Free energy of the ternary alloy on the honeycomb lattice

The infinite honeycomb lattice has sites A and B in each cell (x,y). The bonds are A–B, A–B(−1,0), A–B(0,−1) and their translates, where a bare letter means cell 0. Each site holds an atom a, b or c, at equal chemical potentials. aᵢ is 1 if site i holds a, [ab]ᵢⱼ is 1 if the two sites hold one a and one b, both are otherwise 0, and so on. The Boltzmann weight has a factor (11/10)^([ab]ᵢⱼ) · 2^([ac]ᵢⱼ) · (3/4)^([bc]ᵢⱼ) for each bond. Z sums these weights on a box of N sites with free boundaries. Bound p = lim (ln Z)/N, which is −βf per site.

Bounds are rounded outwards (lower ones down, upper ones up). Gaps and percentages come from the printed numbers.

Give the states a, b, c independent probabilities (9/20, 3/20, 2/5) on every site. By Gibbs–Bogoliubov, p is at least any state's entropy plus its mean log weight, here 1.0104 + 0.2025 ln(11/10) + (27/50) ln 2 + (9/50) ln(3/4), so p ≥ 1.3522.

Order the sites by y, then x, then letter, and write the weight as a product of one factor W per site, which depends on that site and on a few earlier ones, its shield. Summing over the last site turns its W into a number R(shield), and so on backwards, so each site multiplies Z by between min R and max R. Moving a positive factor from some sites in one W to their translates in another leaves p unchanged, and can make R more even. Each site is numbered 0, and its shield 1, 2, … is the first k of its list, but always includes those before the semicolon, with which it interacts.
A: B(−1,0), B(0,−1); B(1,−1), B(2,−1), B(3,−1), B(−2,0)
B: A; B(1,−1), B(−1,0), B(2,−1), B(3,−1), B(−2,0)

With nothing moved, only the sites that interact with site 0 matter.
A: W = (11/10)^([ab]₀₁ + [ab]₀₂) · 2^([ac]₀₁ + [ac]₀₂) · (3/4)^([bc]₀₁ + [bc]₀₂), so R(aa) = 1 + 121/100 + 4 = 621/100, R(ac) = R(ca) = 2×2 + 33/40 = 193/40, R(bb) = 121/100 + 1 + 9/16 = 1109/400, R(cc) = 4 + 9/16 + 1 = 89/16, and otherwise R = 37/10.
B: W = (11/10)^([ab]₀₁) · 2^([ac]₀₁) · (3/4)^([bc]₀₁), so R(a) = 1 + 11/10 + 2 = 41/10, R(b) = 11/10 + 1 + 3/4 = 57/20, R(c) = 2 + 3/4 + 1 = 15/4.
Hence 1109/400 × 57/20 ≤ e^(2p) ≤ 621/100 × 41/10, and 1.033 ≤ p ≤ 1.619.

At k = 1, move factors from 1 of A to 0 of B; 2 of A to 0 of B and 1 of B to 0 of A.
A: W = (11/10)^([ab]₀₁ + [ab]₀₂) · 2^([ac]₀₁ + [ac]₀₂) · (3/4)^([bc]₀₁ + [bc]₀₂) · (29/30)^(−a₀ + a₁ + a₂) · (17/12)^(b₁ + b₂) · (9/13)^b₀, so R(aa) = 0.9667 + 0.7828 + 3.7378 ≈ 5.487, R(ab) = R(ba) = 1.558 + 1.043 + 2.054 = 4.655, R(ac) = R(ca) = 2.000 + 0.552 + 1.933 = 4.485, R(bb) = 2.512 + 1.389 + 1.129 = 5.030, R(bc) = R(cb) = 3.2241 + 0.7356 + 1.0625 ≈ 5.022, R(cc) = 4.138 + 0.389 + 1 = 5.527.
B: W = (11/10)^([ab]₀₁) · 2^([ac]₀₁) · (3/4)^([bc]₀₁) · (30/29)^(2a₀ − a₁) · (12/17)^(2b₀) · (13/9)^b₁, so R(a) = 1.0345 + 0.5298 + 1.9333 ≈ 3.498, R(b) = 1.700 + 0.720 + 1.083 = 3.503, R(c) = 2.140 + 0.374 + 1 = 3.514.
Hence, rounding outwards, 4.485 × 3.497 ≤ e^(2p) ≤ 5.528 × 3.515, and 1.376 ≤ p ≤ 1.484.

Next, arbitrary moved factors are optimized for each side separately, the lower one by a local search. The upper bound is then the Markov entropy decomposition, which replaces the entropy per site by that of a site given its shield. Gaps are relative to Δ = p − 1.2655, the gain over uniformly random states, which is 0.162 at the midpoint of the best bounds.
k | shield states | p ≥ | p ≤ | gap/Δ | time
1 | 12 | 1.387 | 1.474 | 54% | 0.2 s
2 | 18 | 1.414 | 1.441 | 17% | 0.2 s
3 | 54 | 1.4239 | 1.4321 | 5.1% | 0.2 s
4 | 162 | 1.42749 | 1.42839 | 0.56% | 0.2 s
5 | 486 | 1.42758 | 1.42833 | 0.46% | 0.5 s
6 | 1,458 | 1.427897 | 1.427993 | 0.059% | 5 s

Adding B(2,−1) for A and B(2,−1) for B at k = 4 divides the gap by 9.1, while adding B(3,−1) for A and B(3,−1) for B at k = 5 removes 17% of it. The Bethe approximation, 1.42757, lies 0.20% of Δ below the best lower bound. At k = 5, the upper bound is 1.619 with nothing moved, 1.4740 with one-site factors, 1.42849 with pairs and 1.42833 with triples, as with all factors.

The local distribution that attains the k = 6 upper bound has, uncertified, ⟨[ab]ᵢⱼ⟩ = 0.131, ⟨[ac]ᵢⱼ⟩ = 0.508 and ⟨[bc]ᵢⱼ⟩ = 0.084, against 0.135, 0.360 and 0.120 in the product state. With the weight (3/4)^([bc]ᵢⱼ) changed to w^([bc]ᵢⱼ), the bounds on p are these.
w | product state ≥ | k = 5 ≥ | k = 5 ≤
2/5 | 1.274 | 1.3747 | 1.3762
3/5 | 1.316 | 1.40338 | 1.40436
2/3 | 1.332 | 1.41387 | 1.41473
3/4 | 1.352 | 1.42758 | 1.42833
4/5 | 1.364 | 1.43613 | 1.43681
5/6 | 1.372 | 1.44195 | 1.44259
10/11 | 1.389 | 1.45552 | 1.45608